How a potential on C7 polarizes the rest of cyanuric chloride

Cyanuric chloride, C₃Cl₃N₃, has the SMILES Clc1nc(Cl)nc(Cl)n1, whose order numbers its heavy atoms. It is held planar, with these (y, z) in Å and their images under y → −y: Cl1 (−2.59, 1.49), C2 (−1.11, 0.64), N3 (−1.19, −0.69), C4 (0, −1.28), Cl5 (0, −2.99), N9 (0, 1.37). Ĥ is the Coulomb Hamiltonian of 12 π electrons (78 more are frozen) in 9 orbitals: π₁² π₂² π₃² π₄² π₅² π₆² of Hartree–Fock (RHF) in cc-pVDZ, and the 3 virtual π combinations closest to the STO-3G space. Its rounded integrals define a finite-basis problem, not the continuum one. Energies are in Eh, with totals counted from E(RHF) = −1655.469 Eh. The Fock levels are π₁ −0.683, π₂ −0.561, π₃ −0.561, π₄ −0.485, π₅ −0.442 (32% on N9), π₆ −0.441 (25% each on N3 and N6), π₇ 0.130 (31% each on C2 and C7), π₈ 0.132 (42% on C4) and π₉ 0.351. Percentages are uncertified weights of orbitals on atoms and, below, of vectors in excitations i → a of the RHF determinant (only the largest are listed).

ψ is the lowest of 1292 ¹A₁ states (in C₂v), with energy E₀. Let O_b be the number of π electrons on atom b, in Löwdin-orthogonalized projections of the valence STO-3G functions. Adding −εO_a to Ĥ, where a is C7, changes ⟨O_b⟩ by εR_b to first order. Bound R_b, first when b is N9. Bounds are rounded outwards. Widths are taken from the printed bounds; other table entries, intermediate steps and diagnostics use unrounded values.

As an exception, the self-response's ratio to the uncoupled one comes from the printed numbers. Its range is rounded outwards.

R_b = 2⟨f|K⁻¹|g⟩, where K = Ĥ − E₀, and f and g are the parts of O_aψ and O_bψ orthogonal to ψ. An untimed diagonalization, then verified, supplies ψ and the gap in K ⪰ Δ for each symmetry in which f has a part:
symmetry | states | lowest state | Δ | f consists of | ‖f‖ | ‖g‖ | ⟨f, g⟩
¹A₁ | 1291 | 44% π₆ → π₇ | 0.343 | 32% π₂ → π₇ and 21% π₁ → π₉ | 0.4367 | 0.5937 | −0.1597
¹B₂ | 1228 | 34% π₅ → π₇ | 0.241 | 39% π₁ → π₇ and 18% π₂ → π₉ | 0.4316 | 0 | 0

For any x and y, with residuals r = f − Kx and s = g − Ky, J = ⟨f, y⟩ + ⟨x, s⟩ is off by ⟨r|K⁻¹|s⟩. As ‖2K⁻¹ − 1/Δ‖ ≤ 1/Δ, R_b lies in 2J + (⟨r, s⟩ ± ‖r‖‖s‖)/Δ, summed over symmetries (Barnsley–Robinson). With x = y = 0 this is (−0.1597 ± 0.4367×0.5937)/0.343 ≈ [−1.23, 0.30]. Taking x = f/ω, with f's mean excitation energy ω = 0.551 and 0.569, and y likewise, gives −0.5532 + (−0.01448 ± 0.1224×0.1551)/0.343 ≈ [−0.66, −0.54]. Later rows make J stationary in larger spaces: the span of O_cψ over all atoms c, or excitations of the determinant. Widths are relative to the uncertified R_b = −0.606.
x and y | dimension | ms | 2J | centre shift | ± | R_b | relative width | R_a
x = y = 0 | 0 | 19 | 0 | −0.466 | 0.756 | [−1.23, 0.30] | 252% | [0.00, 2.66]
x ∝ f, y ∝ g | 2 | 26 | −0.553 | −0.042 | 0.055 | [−0.66, −0.54] | 20% | [1.34, 1.50]
span of all O_cψ | 8 | 25 | −0.557 | −0.041 | 0.051 | [−0.65, −0.54] | 18% | [1.36, 1.49]
singles | 18 | 63 | −0.517 | −0.132 | 0.286 | [−0.94, −0.36] | 96% | [1.17, 2.20]
up to doubles | 189 | 33 | −0.547 | −0.117 | 0.203 | [−0.87, −0.46] | 68% | [1.28, 1.94]
up to triples | 769 | 45 | −0.6018 | −0.0101 | 0.0205 | [−0.633, −0.591] | 6.9% | [1.412, 1.476]
up to quadruples | 1714 | 76 | −0.6052 | −0.0033 | 0.0052 | [−0.614, −0.603] | 1.8% | [1.420, 1.436]
up to quintuples | 2344 | 110 | −0.606165 | −0.000155 | 0.000195 | [−0.60652, −0.60612] | 0.066% | [1.42277, 1.42322]

Pooling the symmetries, with one gap and total norms, would make the doubles' interval 2.0 times as wide. The 8 vectors made from the correlated ψ give an interval 3.7 times narrower than the 189 excitations of the determinant.

For all atoms, beside the uncertified sum over uncoupled RHF orbitals:
b | bonds from C7 | ⟨f, g⟩ | uncoupled | x ∝ f, y ∝ g | span of all O_cψ | up to quintuples | first of all the trial spaces to fix the sign
C7 | 0 | 0.3770 | 1.280 | [1.34, 1.50] | [1.36, 1.49] | [1.42277, 1.42322] | x ∝ f, y ∝ g
N6 | 1 | −0.1586 | −0.489 | [−0.68, −0.52] | [−0.67, −0.53] | [−0.60552, −0.60507] | x ∝ f, y ∝ g
Cl8 | 1 | −0.0393 | −0.087 | [−0.132, −0.073] | [−0.119, −0.074] | [−0.09496, −0.09461] | x ∝ f, y ∝ g
N9 | 1 | −0.1597 | −0.489 | [−0.66, −0.54] | [−0.65, −0.54] | [−0.60652, −0.60612] | x ∝ f, y ∝ g
C2 | 2 | 0.0045 | 0.0005 | [−0.02, 0.13] | [−0.01, 0.12] | [0.07052, 0.07096] | up to triples
C4 | 2 | 0.0044 | 7×10⁻⁵ | [0.00, 0.12] | [0.011, 0.110] | [0.06917, 0.06954] | span of all O_cψ
Cl1 | 3 | −0.0013 | −0.005 | [−0.036, 0.023] | [−0.028, 0.016] | [−0.00485, −0.00449] | up to quintuples
N3 | 3 | −0.0257 | −0.206 | [−0.31, −0.15] | [−0.31, −0.17] | [−0.24749, −0.24704] | x ∝ f, y ∝ g
Cl5 | 3 | −0.0012 | −0.005 | [−0.028, 0.014] | [−0.024, 0.011] | [−0.00491, −0.00461] | up to quadruples

The signs provably alternate with the number of bonds. By the best bounds on R_a, the self-response is 1.11 to 1.12 times the uncoupled one.